A spin-5 Bose gas with collision energies 4, 3, 0, 0, 1, 1: bounds for all particle numbers

N bosons of spin f = 5 share one spatial mode, so each has 11 states. With n_F the number of pairs of total spin F = 0, 2, 4, 6, 8, 10,
H = 4 n₀ + 3 n₂ + n₈ + n₁₀.
Bound the ground-state energy E_N for every N, and the energy per pair e = lim 2E_N/N².

Bounds are rounded outwards (lower ones down, upper ones up). Gaps and percentages come from the printed numbers.

The energy per pair is linear in the fractions x_F of pairs with each F, and any condensate bounds it from above. In one Zeeman state the x_F are squared Clebsch–Gordan coefficients, and the energies are about 1 for |5⟩, 1 for |4⟩, 0.6706 for |3⟩, 0.5756 for |2⟩, 1.060 for |1⟩ and 1.237 for |0⟩. The lowest has x = (0, 0, 35/143, 168/935, 252/1235, 120/323). Among all superpositions of two Zeeman states, the following have the two lowest interior minima. The state √p |5⟩ + √(1 − p) |−2⟩ has p² + (636/1105) (1 − p)² + (64/221) p(1 − p), which is 2764/6409 ≤ 0.432 at p = 68/203. The state √p |5⟩ + √(1 − p) |−3⟩ has p² + (57/85) (1 − p)² + (98/187) p(1 − p), which is 26311/50116 ≤ 0.526 at p = 191/536. Varying all 11 amplitudes gives e ≤ 0.429, with x ≈ (0, 0.0013, 0.2473, 0.3268, 0.1415, 0.2831).

For k = 1, …, 10, the rank-k multipole's square, N + 2 Σ R_k(F) n_F with the 6j symbol R_k(F) = 11{5 5 F; 5 5 k}, isn't negative. So G_k = Σ R_k(F) x_F ≥ −1/(N − 1), which tends to 0. Minimizing over the x_F under such conditions bounds e from below. Start from e ≥ 0 at x₄ = 1, and each time impose the violated one that gains most. Bounds come from the unrounded minima.
1. G₁ = (−30 x₀ − 27 x₂ − 20 x₄ − 9 x₆ + 6 x₈ + 25 x₁₀)/30 is −2/3 there. Imposing G₁ ≥ 0 gives e ≥ 0.264, at x₆ = 25/34 and x₁₀ = 9/34. In its place, G₄ (which was −0.46) would give no gain and G₇ (which was −0.41) would give no gain.
2. G₅ = (−156 x₀ + 22 x₂ + 40 x₄ − 59 x₆ + 66 x₈ + 9 x₁₀)/156 is −0.263 there. Imposing G₅ ≥ 0 gives e ≥ 0.374, at x₄ ≈ 0.339, x₆ ≈ 0.287 and x₁₀ ≈ 0.374. In its place, G₆ (which was −0.066) would give 0.339 and G₂ (which was −0.13) would give 0.313.
3. G₄ = (234 x₀ + 36 x₂ − 107 x₄ + 36 x₆ + 36 x₈ + 36 x₁₀)/234 is −0.053 there. Imposing G₄ ≥ 0 gives e ≥ 0.408, at x₄ ≈ 0.252, x₆ ≈ 0.340, x₈ ≈ 0.111 and x₁₀ ≈ 0.297. In its place, G₇ (which was −0.032) would give 0.389.
All 10 now hold. As Σ x_F = 1,
4 x₀ + 3 x₂ + x₈ + x₁₀ = 451/1105 + (9/17) G₁ + (78/85) G₅ + (54/85) G₄ + (4866/1105) x₀ + (483/170) x₂,
so for every N, (451/1105) N(N − 1) − (177/85) N ≤ 2E_N ≤ 0.429 N(N − 1).

Unrounded, the best condensate has, for k ≤ 8, G₁ ≈ 0.00014, G₂ ≈ 0.014, G₃ ≈ 0.24, G₄ ≈ 0.0027, G₅ ≈ 0.016, G₆ ≈ 0.060, G₇ ≈ 0.044, G₈ ≈ 0.16. With its energy rounded up to 0.429, the excess of 0.021 over 0.408 comes from the certificate's terms (multiplier times value in the unrounded state), led by (78/85)·0.0162 for G₅ (71%), (483/170)·0.00133 for x₂ (18%) and (54/85)·0.00274 for G₄ (8%). The other 3% is rounding and smaller terms.

Any q of the bosons have at least the q-particle ground energy, so that energy per pair also bounds e. It can be taken for the plain H, or after subtracting the best multiples of the G_k.
q | levels | e ≥, plain | e ≥, with G_k | gap | time
2 | 6 | 0.000 | 0.408 | 4.8% | <1 ms
3 | 18 | 0.000 | 0.408 | 4.8% | 90 ms
4 | 55 | 0.197 | 0.408 | 4.8% | 0.2 s
6 | 338 | 0.245 | 0.408 | 4.8% | 0.7 s
Gaps are shares of 19/22 − 0.429, the gain over the mean pair energy. So 0.408 ≤ e ≤ 0.429. With the energy capped at that upper bound, the linear program proves that the optimal condensate has x₀ ≤ 0.005 and a spin per boson, √(30 G₁), of at most 1.09.

At finite N, the bounds on E_N are:
N | ≥ (same certificate) | ≥ (linear program at this N) | ≤ (diagonalization) | ≤ (condensate)
5 | −1.2 | 0.8 | 2.5 | 4.3
6 | −0.2 | 2.1 | 3.7 | 6.5
8 | 3.0 | 5.9 | 8.8 | 12.1
9 | 5.3 | 8.3 | 11.6 | 15.5
12 | 14.4 | 17.8 | 23.1 | 28.4